The lowest [3,1]D level of four electrons on a many-valley donor of charge 4: Temple's bound with correlated Gaussians

In an isotropic effective-mass model, four electrons with spin and valley labels are bound to a fixed charge Z = 4. In the continuum and in effective hartree, H = Σᵢ(pᵢ²/2 − 4/rᵢ) + Σᵢ<ⱼ 1/rᵢⱼ. The sector [3,1]D has an orbital function of Young symmetry [3,1] (three electrons can share an orbital, but not four), L = 2 and even parity, with multiplets at E₁ ≤ E₂ ≤ …. Enclose E₁.

Bounds and ranges are rounded outwards (lower ends down, upper ends up), with c, η and U rounded up, and ρ − U down. The tables' gaps and shares come from the printed numbers.

Without repulsion [3,1]D begins with 1s³3d at −24.8889; 1s³4d at −24.5. With hydrogenic orbitals of charge ζ, the repulsion in 1s³3d [3,1]D is, in Slater integrals, 3F⁰(1s,1s) + 3F⁰(1s,3d) − G²(1s,3d)/5 = (15/8 + 5457/16384 − 81/327680)ζ ≤ 2.2079ζ. So E₁ ≤ (14/9)(ζ² − 8ζ) + 2.2079ζ, or −16.840 at ζ = 3.29. Temple's inequality needs a proved ρ ≤ E₂ above the trial energy U, and −24.5 falls 7.7 short of this one. Bazley's inequality 1/r₁₂ ≥ P(P r₁₂ P)⁻¹P gives solvable Hamiltonians below H, where P projects on pairs from a set of hydrogenic and compact Slater-type orbitals. All omitted orbitals of each l are lowered to the first of them (marked ≥) and feel no repulsion, so the lowest state that uses one is infinitely degenerate, and caps every bound.
orbitals | states | cap (core + omitted orbitals) | E₁ ≥ | E₂ ≥
no repulsion | – | – | −24.8889 | −24.5
1s, 3d–4d | 62 | [3]S + ≥5d at −18.8343 | −18.8343 | −18.8343
1s, 3d–6d + 2 compact | 1117 | [3]S + ≥7d at −18.0520 | −18.0520 | −18.0520
1s, 3d–6d + 5 compact | 3603 | [2]S + ≥2p, ≥2p at −17.7399 | −17.7399 | −17.7399
1s, 3d–6d + 9 compact | 12709 | [2]S + ≥2p, ≥2p at −17.7031 | −17.7031 | −17.7031
1s, 2p, 3d–8d + 9 compact | 32207 | [3]S + ≥9d at −17.5326 | −17.5326 | −17.5326
1s, 2p, 3d–8d + 14 compact | 78037 | [3]S + ≥9d at −17.4832 | −17.4832 | −17.4832
The best U will be about −17.3555, above every entry for E₂. We take ρ = −17.334, which is below the continuum (see the end), but isn't proved to be below E₂. So each lower bound in the next table is on the highest level E under ρ, which may not be E₁.

Let ψ be a normalized sum of Gaussians exp(−Σ aᵢⱼ rᵢ·rⱼ) times (uₓ + iu_y)(vₓ + iv_y), with u and v linear in the rᵢ, projected on [3,1]D. Put U = ⟨H⟩, R = (H − U)ψ and σ = ‖R‖. No spectrum lies between E and ρ, so ⟨(H − E)(H − ρ)⟩ ≥ 0, which is Temple's E ≥ U − σ²/(ρ − U). Gaussians lack cusps, so it can pay to discount R at high momenta. Inserting a weight 1/(H + c) > 0 replaces σ² by (ρ + c)⟨R,(H + c)⁻¹R⟩. Split H into kinetic and potential energy, T + V. In this sector H ≥ −17.4832, so a dilation gives 0.92T + V ≥ −17.4832/0.92. Hence H + c ≥ 0.08(T + 4) for c = 19.33 ≥ 0.08 × 4 + 17.4832/0.92. As (ρ + c)/0.08 ≤ 25.0, the weighted bound is E ≥ U − 25.0η/(ρ − U), for any η ≥ ⟨R,(T + 4)⁻¹R⟩. In ball arithmetic, with gaps relative to a binding energy of about 0.0556:
Gaussians | U | ρ − U | σ² | Temple | η | weighted | its gap | seconds
1 | −15.87 | not positive | 173 | no bound | 1.43 | no bound | – | 0.2
8 | −17.331 | not positive | 48.8 | no bound | 0.0190 | no bound | – | 2.3
30 | −17.3528 | 0.0188 | 15.9 | −864 | 0.00196 | −19.96 | 4700% | 11
80 | −17.35524 | 0.0212 | 7.00 | −348 | 2.54×10⁻⁴ | −17.655 | 539% | 44
200 | −17.355518 | 0.0215 | 2.06 | −113.2 | 2.40×10⁻⁵ | −17.3835 | 50% | 230
450 | −17.3555403 | 0.0215 | 0.764 | −52.9 | 2.81×10⁻⁶ | −17.35881 | 5.9% | 1100

To get η, use 1/(T + 4) ≤ 2.61 Σ t·exp(−tT) over t = 0.1, 0.01, …. For three of the bases, here is ⟨R,exp(−tT)R⟩ with its rounded share of the sum. At all smaller t it's replaced by σ².
t | eight Gaussians | 80 Gaussians | 450 Gaussians
0.1 | 0.00952 (13%) | 9.87×10⁻⁵ (10%) | 1.28×10⁻⁶ (12%)
0.01 | 0.285 (39%) | 0.00301 (31%) | 3.75×10⁻⁵ (35%)
0.001 | 1.95 (27%) | 0.0305 (31%) | 3.09×10⁻⁴ (29%)
10⁻⁴ | 11.5 (16%) | 0.163 (17%) | 0.00155 (14%)
10⁻⁵ | 31.7 (4.4%) | 0.715 (7.4%) | 0.00642 (6.0%)
10⁻⁶ | – | 2.53 (2.6%) | 0.0273 (2.5%)
10⁻⁷ | – | – | 0.0944 (0.88%)
the rest | 48.8 (0.75%) | 7.00 (0.80%) | 0.764 (0.79%)

The last bound loses 25.0 × 2.81×10⁻⁶/0.0215 = 0.00327, where Temple's loses 0.764/0.0215 = 35.5. Down the ladder the residual's effective kinetic energy σ²/η runs 120, 2600, 8100, 28000, 86000, 270000, against ⟨T⟩ ≈ 17.4. The earlier U lie 1.0, 1.3, 1.4, 1.2 and 0.93 times their η above the last U, whereas the bound has to allow for an error of 1160η.

Without a hypothesis we have only −17.4832 ≤ E₁ ≤ −17.3555403. Either E₁ ≥ −17.35881, or a second [3,1]D level lies below −17.334. The [3,1]D continuum starts at the lowest [3]S level of three electrons, which a separate calculation puts in [−17.30, −17.29]. So E₁ is bound by 0.05 to 0.20. Uncertified, ψ has ⟨rᵢ⟩ = 2.970, ⟨rᵢⱼ⟩ = 5.599, ⟨1/rᵢ⟩ = 2.5593 and ⟨1/rᵢⱼ⟩ = 1.040, so ⟨V⟩ = −16 × 2.5593 + 6 × 1.040 ≈ −34.71.

The same method at other charges:
Z | ρ without repulsion | ρ with Bazley's | Gaussians | U | η | weighted
6 | −55.125 | −44.075 | 450 | −44.0521048 | 4.81×10⁻⁶ | no bound
10 | −153.125 | −133.91 | 450 | −134.777601 | 1.23×10⁻⁵ | −134.78049
18 | −496.125 | −460.82 | 450 | −465.560438 | 4.78×10⁻⁵ | −465.56663